Two-mode Dicke model of 2 + 20 qubits with a direct dipole coupling

Qubits with Pauli matrices X, Y, Z form groups of N = 2 and 20, and Σₛ sums over group s. They couple to two untruncated modes through q = a + a†, q′ = b + b† and yₛ = ΣₛXᵢ/√Nₛ. In units of a's quantum,
H = a†a + 4b†b + 0.125Σ₁Zᵢ + 0.5Σ₂Zᵢ + 0.4qy₁ + 0.4qy₂ + 0.25q′y₂ + 0.25y₂².
Enclose the ground energy E over all spin sectors, and ⟨q²⟩.

Bounds are rounded outwards (lower ones down, upper ones up), and product states' energies are rounded up. Gaps come from the printed numbers.

With |A|² = A†A, a†a = |a − a†|²/4 + q²/4 − 1/2, so the commuting coordinates x = (q, q′, y₁, y₂) have the potential xᵀKx/4, with K = [1, 0, 0.8, 0.8; 0, 4, 0, 0.5; 0.8, 0, 0, 0; 0.8, 0.5, 0, 1]. The qubits' splittings are Δ = 0.25, 1. If each group were an oscillator (Holstein–Primakoff), the squared frequencies would be the eigenvalues of diag(1, 4, 0.25, 1)(K + diag(0, 0, 0.25, 1)), so z⁴ − 19.0625z³ + 49.3875z² − 20.9025z − 3.6625 = 0 and z ≈ −0.132, 0.718, 2.41, 16.1. A negative root means that ⟨X⟩ = 0 is unstable at large N, so there is no estimate. A product state with ⟨X⟩ = 0.966, 0.155, and each mode in its best Gaussian state, gives E ≤ −10.265. Ritz's method on 19488 permutation-symmetric states about ⟨X⟩ = 0 gives E ≤ −10.401, a gain of C ≈ 0.136.

From below, subtract |A|²/4 for one operator A on each mode and each qubit, as if the ground state were a Gaussian in x.
For a: A = (a − a†) + 0.915q − 0.006q′ + 0.892y₁ + 0.364y₂. Its commutator leaves (0.915 − 1)/2 = −0.0425.
For b: A = 2(b − b†) − 0.013q + 1.997q′ + 0.013y₁ + 0.189y₂. Its commutator leaves (3.994 − 4)/2 = −0.003.
For a qubit of group 1: A = −icY + 0.988(X − y₁/√2) + (0.184q + 0.001q′ + 0.354y₁ − 0.048y₂)/√2. Its own X has the weight 0.988 + (0.354 − 0.988)/2 = 0.671, so c = 0.25/0.671 ≈ 0.37258 makes the commutator supply 0.125Z. In the sum over the group, Σ(X − y/√N)² = N − y² and its cross terms cancel, so the group costs 2(c² + 0.988²)/4 ≤ 0.558.
For a qubit of group 2: A = −icY + 0.99(X − y₂/√20) + (0.355q + 0.092q′ − 0.23y₁ + 1.344y₂)/√20. Its own X has the weight 0.99 + (1.344 − 0.99)/20 = 1.0077, so c = 1/1.0077 ≈ 0.99236, and the cost is 20(c² + 0.99²)/4 ≤ 9.825.
Let W's rows be the linear forms in x that end each A. What is left of K is
K + diag(0, 0, 0.988², 0.99²) − WᵀW = [0.002725, −0.001393, 0.000503, 0.001109; −0.001393, 0.00349, 0.000197, 0.001151; 0.000503, 0.000197, 0.002095, −0.001033; 0.001109, 0.001151, −0.001033, 0.003243].
That is positive semidefinite, with the nonzero pivots 0.0027, 0.0028, 0.0019, 5.3e-4, so E ≥ −0.0425 − 0.003 − 0.558 − 9.825 = −10.4285.

With more digits, and with parts of W left out:
restriction | lower bound | gap/C | time
no x in the modes' A (adiabatic) | −12.807 | 18 | 20 ms
W diagonal | −11.547 | 8.4 | 20 ms
no q or q′ in the qubits' A | −10.511 | 0.81 | 20 ms
no y in the modes' A | −10.758 | 2.6 | 20 ms
no restriction | −10.424 | 0.17 | 20 ms

Re-optimized squares give H + 0.05q² ≥ −10.277 and H − 0.05q² ≥ −10.672. Subtracting E ≤ −10.401 and dividing shows 2.48 ≤ ⟨q²⟩ ≤ 5.42 in the ground state, where a's vacuum has 1.

With one thing changed, and C taken afresh in each row:
change | product state's ⟨X⟩ | its energy | oscillator estimate | E | gap/C
mode–qubit couplings × 0.25 | 0, 0 | −10.00000 | −10.05492 | [−10.05381, −10.05369] | 0.0022
× 0.5 | 0, 0 | −10.00000 | −10.10316 | [−10.09493, −10.09436] | 0.0060
× 0.75 | 0.826, 0.06 | −10.0421 | unstable | [−10.1915, −10.1861] | 0.038
× 1.5 | 0.998, 0.656 | −12.368 | unstable | [−12.529, −12.478] | 0.46
× 2 | 1, 0.93 | −20.277 | unstable | [−20.376, −20.310] | 2.0
each N × 4 | 0.965, 0.151 | −41.795 | unstable | [−41.936, −41.905] | 0.28
each N × 20 | 0.965, 0.15 | −209.953 | unstable | [−210.090, −210.063] | 0.25